One electron on the bare nuclei of C₂H₅NO₂ (SMILES CC[N+](=O)[O-])

The 10 nuclei of C₂H₅NO₂ are fixed by this idealized Z-matrix, in bohr and degrees:
C1
C2 C1 2.85
N3 C2 2.85 C1 109
O4 N3 2.35 C2 117 C1 −90
O5 N3 2.35 C2 117 C1 90
H6 C1 2.05 C2 111 N3 −60
H7 C1 2.05 C2 110 N3 180
H8 C1 2.05 C2 111 N3 60
H9 C2 2.05 C1 112 H6 60
H10 C2 2.05 C1 112 H6 180
One nonrelativistic electron in ℝ³ has H = −½Δ − Σ Zᵢ/rᵢ in atomic units. We enclose the deepest levels of this ion, C₂H₅NO₂³⁹⁺.

Bounds are rounded outwards (lower ones down, upper ones up). Percentages come from the printed numbers.

Near a nucleus Z, the other 9 attract by Φ + U₁ + U₂ + …, where the multipole Uₗ has the angular mean square (Mₗrˡ)²/(2l+1), so M₁ is the field. Its 1s level should be near e = −Z²/2 − Φ. Distances are shown rounded, but all sums use them unrounded.
C1: Φ = 6/2.85 + 7/4.64 + 2×8/5.93 + 3×1/2.05 + 2×1/4.09 ≈ 8.266, so e ≈ −26.266. The fields, 0.74 from C2, 0.33 from N3, 0.24 from H6, 0.24 from H7 and 5 more, combine to M₁ = 1.26; M₂ = 0.247 and M₃ = 0.197.
C2: Φ = 6/2.85 + 7/2.85 + 2×8/4.44 + 2×1/4.06 + 1/4.04 + 2×1/2.05 ≈ 9.879, so e ≈ −27.879. The fields, 0.86 from N3, 0.74 from C1, 0.41 from O4, 0.41 from O5 and 5 more, combine to M₁ = 1.29; M₂ = 0.283 and M₃ = 0.251.
N3: Φ = 6/4.64 + 6/2.85 + 2×8/2.35 + 2×1/5.11 + 1/6.44 + 2×1/4.003 ≈ 11.253, so e ≈ −35.753. The fields, 1.4 from O4, 1.4 from O5, 0.74 from C2, 0.28 from C1 and 5 more, combine to M₁ = 0.260; M₂ = 0.832 and M₃ = 0.498.
O4 and O5: Φ = 6/5.93 + 6/4.44 + 7/2.35 + 8/4.19 + 1/6.73 + 1/7.71 + 1/5.60 + 1/5.99 + 1/4.70 ≈ 8.089, so e ≈ −40.089. The fields at O4, 1.3 from N3, 0.46 from O5, 0.30 from C2, 0.17 from C1 and 5 more, combine to M₁ = 2.14; M₂ = 0.660 and M₃ = 0.242.

Cutting space into disjoint balls and their exterior, with Neumann conditions, lowers every level. For a nucleus alone in a ball of radius d, the slopes of hydrogen's regular s and p solutions at Zd give floors, in units of Z²: O (d = 0.7) has its first two levels above −0.503×64 and −0.181×64; N (d = 0.8) has its first two levels above −0.503×49 and −0.181×49; C (d = 0.9) has its first two levels above −0.504×36 and −0.183×36; H (d = 0.6) has no level under −2.557. In N3's ball the others attract by at most Σ Z/(distance − 0.8) ≈ 6/3.84 + 6/2.05 + 2×8/1.55 + 2×1/4.31 + 1/5.64 + 2×1/3.20, which rounds up to 16.1. The exterior's potential is harmonic, so it is lowest on some ball's surface. For each ball, here are that attraction, the floors under its first two levels, and the floor under the potential on its surface.
ball | others | first | second | surface
C1 | 11.4 | −29.6 | −18.0 | −18.1
C2 | 13.9 | −32.1 | −20.5 | −20.6
N3 | 16.1 | −40.8 | −25.0 | −24.9
O4, O5 | 10.3 | −42.5 | −21.9 | −21.8
H9 (the worst H) | 12.4 | −15.0 | – | −14.1
So at most 5 levels lie under ρ = −25, set by N3's second level, and the ground energy is at least −42.5, against −800 for the united atom.

With that count, Temple's lower bound lies about σ²/(−25 − e) under the energy of a trial function with variance σ². A plain 1s has σ² ≈ M₁²/Z² + 9M₂²/2Z⁴ + 45M₃²/Z⁶. The factor 1 + Σ Uₗ(1/(lZ²) + r/((l+1)Z)), over l ≤ L, cancels those multipoles and gains about 9M₁²/4Z⁴ + 15M₂²/2Z⁶ + 525M₃²/8Z⁸.
C1: σ² ≈ 1.26²/36 + 0.247²/288 + 0.197²/1037 ≈ 0.044, and with every remainder bounded it is at most 0.045, costing 0.045/1.27 = 0.035. Polarizing gains 0.0028 + 9.8×10⁻⁶ + 1.5×10⁻⁶, and leaves σ² ≤ 0.00051, 0.00014, 8.3×10⁻⁵ for L = 1, 2, 3.
C2: σ² ≈ 1.29²/36 + 0.283²/288 + 0.251²/1037 ≈ 0.047, and with every remainder bounded it is at most 0.047, costing 0.047/2.88 = 0.016. Polarizing gains 0.0029 + 1.3×10⁻⁵ + 2.5×10⁻⁶, and leaves σ² ≤ 0.00054, 0.00017, 8.6×10⁻⁵ for L = 1, 2, 3.
N3: σ² ≈ 0.260²/49 + 0.832²/534 + 0.498²/2614 ≈ 0.0028, and with every remainder bounded it is at most 0.0029, costing 0.0029/10.8 = 0.00027. Polarizing gains 6.3×10⁻⁵ + 4.4×10⁻⁵ + 2.8×10⁻⁶, and leaves σ² ≤ 0.0015, 0.00012, 5.8×10⁻⁶ for L = 1, 2, 3.
O4 and O5: σ² ≈ 2.14²/64 + 0.660²/910 + 0.242²/5825 ≈ 0.072, and with every remainder bounded it is at most 0.072, costing 0.072/15.1 = 0.0048. Polarizing gains 0.0025 + 1.2×10⁻⁵ + 2.3×10⁻⁷, and leaves σ² ≤ 0.00074, 6.7×10⁻⁵, 5.2×10⁻⁵ for L = 1, 2, 3.

Lehmann's method treats the 5 functions together: if (H−λ)(H−ρ) is negative on the span of m of them, m levels lie between λ and ρ. Terms between sites are bounded by Cauchy–Schwarz. This and Ritz's upper bounds take 0.6 s of interval arithmetic. The table has each level's enclosure without polarization, its widths before rounding as L grows, and the best enclosure.
level | near | L=0 | widths at L=1, 2, 3 | best | width/Φ
1 | O4/O5 | [−40.0939, −40.0890] | 5×10⁻⁵, 4×10⁻⁶, 3×10⁻⁶ | [−40.091602, −40.091598] | 5×10⁻⁵%
2 | O4/O5 | [−40.0939, −40.0890] | 5×10⁻⁵, 4×10⁻⁶, 3×10⁻⁶ | [−40.091602, −40.091598] | 5×10⁻⁵%
3 | N3 | [−35.75332, −35.75305] | 0.0001, 1×10⁻⁵, 6×10⁻⁷ | [−35.7531626, −35.7531619] | 6×10⁻⁶%
4 | C2 | [−27.896, −27.879] | 0.0002, 5×10⁻⁵, 3×10⁻⁵ | [−27.88210, −27.88206] | 0.0004%
5 | C1 | [−26.302, −26.266] | 0.0004, 0.0001, 6×10⁻⁵ | [−26.26932, −26.26925] | 0.0008%

O4 and O5, 4.19 apart, have an element of H − e of at most 3×10⁻⁸ between their functions. Levels 1 and 2 aren't resolved, and differ by at most 4.0×10⁻⁶. The C levels spread over at least 1.61, from C2 up to C1. To more digits C2's e is in [−27.8791702, −27.8791701], so level 4 lies between 0.00288 and 0.00293 below it. The balls' −42.5 was 6.0% too low.